Quantum Max Cut on a graph with 7 vertices and 12 edges

On 7 qubits, hᵢⱼ = (1 − SWAPᵢⱼ)/2 projects on a singlet. Bound the top eigenvalue λ of Σ hᵢⱼ over the 12 edges 1–2, 1–3, 2–3, 2–5, 2–7, 3–4, 3–6, 4–5, 4–7, 5–6, 5–7, 6–7.

Bounds are rounded outwards (lower ones down, upper ones up). Percentages come from the printed bounds, and the share of λ that the matching achieves is rounded down.

Any state's score bounds λ from below. A maximum cut, {1,3,5,7} | {2,4,6}, misses 1–3, 5–7, and scores 10/2 as a product state. Singlets on the matching 2–7, 3–6, 4–5 leave 1/4 on the other edges, and score 3 + 9/4 = 5.25.

From above, a star of d edges has Σh ≤ (d+1)/2, so the positive parts of 2⟨h⟩ − 1 form a fractional matching. Its dual, yᵢ + yⱼ ≥ 1 with y = 1/2 on every vertex, gives λ ≤ (12 + 3.5)/2 = 7.75.

Squares of Hermitian operators are nonnegative, and expand by h² = h and {hᵢⱼ, hᵢₖ} = (hᵢⱼ + hᵢₖ − hⱼₖ)/2. Images are under the 4 symmetries generated by (5 7) and (4 6).
  (6 − 2h₁₂ − h₂₃ − 3(h₂₅ + h₂₇))² = 36 − 13h₁₂ − 7h₂₃ − 18(h₂₅ + h₂₇) − h₁₃ − 3(h₁₅ + h₁₇) − 1.5(h₃₅ + h₃₇) − 4.5h₅₇, weight 3
  (6 − 2h₁₃ − h₂₃ − 3(h₃₄ + h₃₆))² = 36 − 13h₁₃ − 7h₂₃ − 18(h₃₄ + h₃₆) − h₁₂ − 3(h₁₄ + h₁₆) − 1.5(h₂₄ + h₂₆) − 4.5h₄₆, weight 3
  (2 − (h₃₄ + h₄₅ + h₄₇))² = 4 − 2(h₃₄ + h₄₅ + h₄₇) − 0.5(h₃₅ + h₃₇ + h₅₇), weight 27, 2 images
  (2 − (h₂₅ + h₄₅ + h₅₆ + h₅₇))² = 4 − 1.5(h₂₅ + h₄₅ + h₅₆ + h₅₇) − 0.5(h₂₄ + h₂₆ + h₂₇ + h₄₆ + h₄₇ + h₆₇), weight 27, 2 images
  (3 − 2(h₁₂ + h₁₃ + h₂₃))² = 9 − 6(h₁₂ + h₁₃ + h₂₃), weight 11
The weighted sum is ≥ 0, with constant 3×36 + 3×36 + 2×27×4 + 2×27×4 + 11×9 = 747. Dropping non-edges, each coefficient of −h should reach 108:
  1–2: 3×13 + 3×1 + 11×6 = 108
  1–3: 3×1 + 3×13 + 11×6 = 108
  2–3: 2×3×7 + 11×6 = 108
  2–5, 2–7: 3×18 + 27×1.5 + 27×0.5 = 108
  3–4, 3–6: 3×18 + 27×2 = 108
  4–5, 4–7, 5–6, 6–7: 27×2 + 27×1.5 + 27×0.5 = 108
  5–7: 3×4.5 + 2×27×0.5 + 2×27×1.5 = 121.5
So λ ≤ 747/108 < 6.9167.

Diagonalization certifies 6.58433 ≤ λ ≤ 6.58434. Measured from the lower end, the stars are 18% off and these squares 5.0%. At level k of a hierarchy, a semidefinite program finds the best sum of squares of degree-k polynomials in Paulis or swaps:
  Pauli level 1 (12 moments): λ ≤ 9.2063, 40% off
  swap level 1 (53 moments): λ ≤ 6.6266, 0.64% off
  Pauli level 2 (53 moments): λ ≤ 6.5864, 0.031% off
  swap level 2 (89 moments, 0.4 s): λ ≤ 6.58434, <0.001% off

Uncertified ⟨h⟩ at swap level 1 (in brackets, the top eigenstate), for one edge of each symmetry class: 0.40 (0.35) on 1–2, 0.40 (0.35) on 1–3, 0.54 (0.60) on 2–3, 0.66 (0.67) on 2–5, 0.67 (0.67) on 3–4, 0.65 (0.65) on 4–5, 0.02 (0.00) on 5–7. The relaxation puts 7.608 on the 21 pairs within {1…7}, where a total spin ≥ 1/2 allows (7 − 1)(7 + 3)/8 = 7.5. That constraint alone gives 6.5885, closing 90% of the gap.

Total spin 7/2 scores 0. For each lower total spin S, the top eigenvalue, and its bound from swap level 1 with ⟨hS²⟩ = S(S+1)⟨h⟩ imposed:
  S = 5/2, irrep [6,1], dimension 7 − 1 = 6: x/2 ≈ 3.207, where x² − 10x + 23 = 0; bound 3.208
  S = 3/2, irrep [5,2], dimension 21 − 7 = 14: x/2 ≈ 5.399, where x³ − 22x² + 148x − 292 = 0; bound 5.409
  S = 1/2, irrep [4,3], dimension 35 − 21 = 14: x/2 ≈ 6.584, where x³ − 29x² + 269x − 797 = 0; bound 6.589
Only S = 1/2 has a bound reaching λ.

By the printed squares alone, the matching achieves 5.25/6.9167 ≥ 75.9% of λ.